Quantum bond vibrations in a C₂₈H₁₆ skeleton with seven six-membered rings

In a Su–Schrieffer–Heeger model without Coulomb terms, 28 π electrons in all, each of spin ½, move on 28 carbon atoms, bonded along 1–2–3–4–5–6–1, 2–13–12–11–10–3, 4–7–8–9–10, 7–20–19–18–17–8, 9–14–15–16–17, 15–24–23–22–21–16, 21–28–27–26–25–22. The one-electron matrix h has −t on each of the 34 bonds, and each t is the coordinate of its own untruncated oscillator, with the potential (t − 1)²/κ and the quantum ω. In units of an unstrained bond's hopping, κ = 0.4 and ω = 0.1. Enclose the ground energy E, counted from the free oscillators' zero-point energy.

Bounds are rounded outwards (lower ones down, upper ones up), and both terms of a bond's energy are rounded so as to lower it. The tables' gaps come from the printed numbers.

At t = 1, det(x + h) = (x − 1)²(x + 1)²(x² − 2)(x²² − 30x²⁰ + 384x¹⁸ − 2752x¹⁶ + 12182x¹⁴ − 34660x¹² + 63938x¹⁰ − 75332x⁸ + 54424x⁶ − 22262x⁴ + 4406x² − 288). The occupied Hückel levels are −2.631, −2.390, −2.100, −1.902, −1.681, −1.600, −1.414, −1.200, −1.121, −1.000, −1.000, −0.863, −0.625, −0.346, which before rounding give −39.747. A Lewis structure that doubles 1–6, 2–13, 3–10, 4–5, 7–20, 8–17, 9–14, 11–12, 15–16, 18–19, 21–28, 22–25, 23–24, 26–27, at t = 1.4, gives E ≤ −14·2.4 = −33.6.

At any geometry the electrons' energy is at least −tr|X|, with X = h − μ, and tr|X| ≤ tr(A + XA⁻¹X)/2 for every matrix A > 0. That is quadratic in the t's, so H lies above a set of softened harmonic oscillators. For μ = 0 and a diagonal A, each atom adds −A/2. A bond gains −ct², with c the mean of 1/A on its two atoms, and its ground energy is −c/(1 − κc) + (ω/2)(√(1 − κc) − 1).
A = 2, as in McClelland's bound, gives E ≥ −28·1 − 34(0.625 + 0.0053) = −49.4302. Better, take A = 1.8 on the 16 atoms with two bonds and 2.2 on the twelve atoms with three bonds:
ten bonds of type 2–2: c = 5/9, 1 − κc = 7/9, energy −0.7143 − 0.006
twelve bonds of type 2–3: c = 50/99, 1 − κc = 79/99, energy −0.633 − 0.0054
twelve bonds of type 3–3: c = 5/11, 1 − κc = 9/11, energy −0.5556 − 0.0048
So E ≥ −(16·1.8 + 12·2.2)/2 − 10·0.7203 − 12·0.6384 − 12·0.5604 = −49.1886.

From above, relaxing the bonds to t = 1 + κp, with p the bond order, moves the levels to −3.20, −2.93, −2.60, −2.35, −2.09, −1.98, −1.77, −1.49, −1.37, −1.25, −1.23, −1.08, −0.82, −0.47, at an elastic cost of 4.767. From the unrounded levels, that determinant gives E ≤ −44.502, and mixing in states with one phonon and one electron–hole pair gives E ≤ −44.572 (50 ms). The unrounded levels' HOMO–LUMO gap goes from 0.693 to 0.937. The tables give upper minus lower bound relative to the upper bound's gain over Hückel, here 4.825. The choice A = |X|, with μ at the Fermi level, makes the inequality exact at one geometry. At the relaxed one its diagonal is 1.59, 1.98, 1.92, 1.92, 1.61, 1.69, 1.92, 1.92, 1.92, 1.92, 1.60, 1.69, 1.59, 1.54, 1.97, 1.86, 1.95, 1.61, 1.69, 1.61, 1.94, 1.96, 1.63, 1.62, 1.63, 1.68, 1.68, 1.63. The first two rows are worked above, and each later bound is a separate certificate with a full matrix A.
A | E ≥ | gap
a number | −49.4302 | 101%
by number of bonds | −49.1886 | 96%
|X| with every t ≈ 1.23 | −44.813 | 5.0%
|X| at the relaxed geometry | −44.772 | 4.1%
optimized (9 ms) | −44.769 | 4.1%

At the relaxed geometry the comparison potential touches the true one and is convex, so for classical nuclei that geometry is the global minimum (to 10⁻⁶ in energy). The optimized A leaves frequencies of 0.78 to 0.91 times ω. Against the determinant it loses 0.267, 0.91% of that in the potential's minimum and 99.09% in zero-point energy, while the phonon admixture gains 0.070. Uncertified:
bonds | Hückel p | relaxed t | mean t in the lower bound
1–2, 2–13 | 0.55 | 1.22 | 1.22
1–6, 12–13, 25–26, 27–28 | 0.71 | 1.29 | 1.29
2–3, 3–4, 3–10 | 0.53 | 1.21 | 1.21
4–5, 10–11 | 0.64 | 1.27 | 1.26
4–7, 9–10 | 0.41 | 1.15 | 1.16
5–6, 11–12 | 0.63 | 1.25 | 1.25
7–8, 8–17 | 0.54 | 1.22 | 1.22
7–20 | 0.64 | 1.26 | 1.26
8–9 | 0.50 | 1.20 | 1.19
9–14 | 0.68 | 1.28 | 1.27
14–15 | 0.55 | 1.21 | 1.21
15–16 | 0.56 | 1.23 | 1.23
15–24, 22–23 | 0.52 | 1.20 | 1.20
16–17 | 0.48 | 1.19 | 1.19
16–21 | 0.49 | 1.19 | 1.19
17–18, 21–28 | 0.58 | 1.23 | 1.23
18–19 | 0.69 | 1.28 | 1.28
19–20 | 0.64 | 1.25 | 1.25
21–22 | 0.53 | 1.22 | 1.22
22–25 | 0.57 | 1.23 | 1.23
23–24 | 0.76 | 1.31 | 1.31
26–27 | 0.62 | 1.24 | 1.24

one change | range of relaxed t | E ≥, relaxed A | E ≥, optimized A | E ≤ | gap
ω = 0.03 | as above | −44.584 | −44.584 | −44.524 | 1.3%
ω = 0.3 | as above | −45.309 | −45.288 | −44.691 | 12%
ω = 0.5 | as above | −45.846 | −45.791 | −44.791 | 20%
ω = 1 | as above | −47.188 | −46.995 | −44.986 | 38%
κ = 0.1 | 1.04 to 1.08 | −41.009 | −41.009 | −40.954 | 4.6%
κ = 0.2 | 1.08 to 1.15 | −42.267 | −42.266 | −42.161 | 4.3%
κ = 0.3 | 1.12 to 1.23 | −43.521 | −43.519 | −43.366 | 4.2%
κ = 1.2 | 1.40 to 1.98 | −54.727 | −54.717 | −54.232 | 3.3%
κ = 1.5 | 1.46 to 2.24 | −58.454 | −58.442 | −57.870 | 3.2%